A spin glass with unequal bonds on the kagome lattice, repeating every 12 sites

The infinite kagome lattice consists of the integer points (x, y) with x and y not both even, with metric R² = x² + xy + y². Spins σ = ±1 have H = −Σ J σσ′, with bonds on the pairs at R² = 1. The couplings have periods (4,0) and (0,4). A cell's sites are a (1,0), b (3,0), c (0,1), d (1,1), e (2,1), f (3,1), g (1,2), h (3,2), i (0,3), j (1,3), k (2,3), l (3,3). Two letters name a bond, which may cross into the next cell. Unless listed, J = 1.

Sample 1: J = −1 on aj, be, dg; J = −2 on jk; J = 2 on bf, hk; J = −3 on ef, fh; J = 3 on ad, bl, ch, de, eg, kl.
Sample 2: J = −1 on gi, gj; J = 2 on bi, ch, de, eg, hk; J = −3 on kl; J = 3 on bf, cd, dg, hl, il, jk.
Sample 3: J = −1 on gj; J = 2 on bf, bi, dg, eg, gi, kl; J = −3 on cd; J = 3 on aj, be, ef.
Sample 4: J = −1 on aj, bl, dg, hk, hl; J = −2 on jk; J = 2 on bf, cd, de, ef, gi; J = 3 on ac, be, cf, fh, il.

Bound each sample's ground-state energy per cell, E₀, over all configurations of the infinite lattice.

Per cell, E = −S + 2W, where S is the sum of the strengths |J|, and W is that sum over the broken (positive) terms. A loop with a negative product of J is frustrated: it must break a bond. If such loops are weighted so that those through each term add to at most its strength, their total weight is at most W. Those tried here repeat no letter, and loops must close in the infinite lattice.

Sample 1 has S = 43. Its shortest candidates have 3 terms (cfh, deg), and the best weights give W ≥ 2. Breaking cf, dg in every cell would pay for these, but gives adeblk no break. Allowing up to 6, 7 terms (6, 24 candidates) gives 4, 5.
The certificate puts weight 1 on cfh, deg, adeblk, efhkjg, efhkjig. So E₀ ≥ −43 + 2·5 = −33.
Setting σ = +1 only on b, f, and reversing all spins with each step of (0,4), breaks ak, cf, dg, jk, so W = 5 and E₀ = −33. The shortest loops proved 40% of W. A ground state can break terms with spare strength only at zero density, and here these are ac, ad, aj, bf, bi, bl, cd, ch, de, ef, hl, il, kl.

Sample 2 has S = 43. Its shortest candidate has 3 terms (hkl), and the best weights give W ≥ 2. Breaking hk in every cell would pay for it, but gives adeblk no break. Allowing up to 6, 7, 8 terms (4, 19, 49 candidates) gives 4, 29/6, 5.
The certificate puts weight 1 on hkl, cdgilh, cdgjilh, acdefblk, adebilkj. So E₀ ≥ −43 + 2·5 = −33.
Setting σ = +1 on the whole cell breaks gi, gj, kl, so W = 5 and E₀ = −33. The shortest loops proved 40% of W. Strength is spare on bf, bi, cf, dg, eg, fh, hk, jk.

Sample 3 has S = 38. Its shortest candidates have 3 terms (acd, gij), and the best weights give W ≥ 2. Breaking ac, gj in every cell would pay for these, but gives cdgilh no break. Allowing up to 6, 7 terms (4, 16 candidates) gives 3, 4.
The certificate puts weight 1 on cdgilh, efhkjg, acdeblk, adcfbij. So E₀ ≥ −38 + 2·4 = −30.
Setting σ = +1 on the whole cell breaks cd, gj, so W = 4 and E₀ = −30. The shortest loops proved 50% of W. Strength is spare on aj, be, bf, bi, dg, ef, eg, gi, kl.

Sample 4 has S = 40. Its shortest candidates have 3 terms (bil, deg), and the best weights give W ≥ 2. Breaking bi, dg in every cell would pay for these, but gives adeblk no break. Allowing up to 6 terms (4 candidates) gives 3.
The certificate puts weight 1 on deg, acfbij, adeblk. So E₀ ≥ −40 + 2·3 = −34.
Setting σ = +1 only on a, c, d, k, l, and reversing all spins with each step of (4,0), breaks bi, de, so W = 3 and E₀ = −34. The shortest loops proved 67% of W. Strength is spare on ac, be, bf, cd, cf, ch, ef, fh, gi, gj, hk, hl, il, jk.

All this took 0.2 s.